Exact dimer ground states of a spin-(½, ½, 1, 1, 1) chain with two dimers and a lone spin per cell

Each cell n ∈ ℤ has spins aₙ, bₙ, cₙ, dₙ and fₙ of lengths ½, ½, 1, 1 and 1 (ħ = 1), in that order. With Tₙ = aₙ + bₙ and Uₙ = cₙ + dₙ,

H = D + λV, D = Σₙ [0.5 Tₙ² + 0.5 Uₙ²], V = Σₙ [cₙ·Tₙ + 2 fₙ·Uₙ₊₁ + 2 fₙ·Uₙ + 2 aₙ₊₁·Uₙ].

Singlets on these dimers have energy 0. Bracket the range −λ₋ ≤ λ ≤ λ₊ in which no state is lower.

Bounds are rounded outwards (lower ones down, upper ones up), but values after ≈ are rounded to the nearest. Percentages come from the printed bounds.

If C is a spin, or a sum of spins, outside a dimer of total spin T, and has length at most ℓ, then −r T²/2 ≤ C·T ≤ ℓ T²/2, with r = 1 for ℓ = ½ and ℓ + 1 otherwise, the triplet being the worst case. H ≥ 0 as long as each dimer's term in D pays for its terms in λV.

For λ > 0, the terms of V, grouped by dimer, obey cₙ·Tₙ ≥ −2 Tₙ²/2 and 2 (fₙ₋₁ + fₙ + aₙ₊₁)·Uₙ ≥ −7 Uₙ²/2, so λ₊ ≥ 1/7.

Any state with ⟨λV⟩ < 0 wins once |λ| > ⟨D⟩/|⟨V⟩|. Trial states that gained little or nothing are left out. As a product state that repeats every two cells, couple a₁ with b₁ to a singlet, so that ⟨a₁·b₁⟩ = −3/4; likewise a₂ with b₂; couple c₁ with d₁ to a singlet, so that ⟨c₁·d₁⟩ = −2; likewise f₁ with c₂; likewise d₂ with f₂. Per cell this has ⟨D⟩ = 1 and ⟨V⟩ = −4, so λ₊ ≤ 1/4. The best state of a finite run, with singlets and unpolarized lone spins elsewhere, gives λ₊ ≤ 0.2299 on c₁…b₂ (total spin 0), 1/6 on f₁…f₂ (1) and 0.1602 on f₁…b₃ (1). Sharing each term among its copies in a cluster, equally or optimally, gives these lower bounds on λ₊:

best cluster tried of each length | equal shares | optimized | short of 0.1602 by | time
f₁…a₃ | 0.142 | 0.142 | 11% | 0.04 s
f₁…b₃ | 0.1563 | 0.1592 | 0.62% | 0.09 s
f₁…c₃ | 0.1561 | 0.1599 | 0.19% | 0.8 s

So 0.1599 ≤ λ₊ ≤ 0.1602. The lower bound comes from the row f₁…c₃, and the upper from the finite run f₁…b₃, by separate certificates that are not printed.

For λ < 0, the terms of −V, grouped by dimer, obey −cₙ·Tₙ ≥ −Tₙ²/2 and −2 (fₙ₋₁ + fₙ + aₙ₊₁)·Uₙ ≥ −5 Uₙ²/2, so λ₋ ≥ 1/5.

As a product state that repeats every cell, point a₁, b₁, c₁, d₁, f₁ up. Per cell this has ⟨D⟩ = 4 and ⟨V⟩ = 11, so λ₋ ≤ 4/11 ≈ 0.3636. Finite runs give λ₋ ≤ 1/4 on f₁…f₂ (total spin 3) and 0.2323 on f₁…b₃ (3). Matrix-product states of bond dimension χ give λ₋ ≤ 1.0547/4.5526 ≤ 0.2317 (χ = 8). Clusters give these lower bounds on λ₋:

best cluster tried of each length | equal shares | optimized | short of 0.2317 by | time
c₁…d₂ | 0.215 | 0.2304 | 0.56% | 0.06 s
b₁…d₂ | 0.215 | 0.2304 | 0.56% | 0.1 s
f₁…c₃ | 0.2224 | 0.2308 | 0.39% | 1 s

So 0.2308 ≤ λ₋ ≤ 0.2317. The lower bound comes from the row f₁…c₃, and the upper from the state with χ = 8, by separate certificates that are not printed.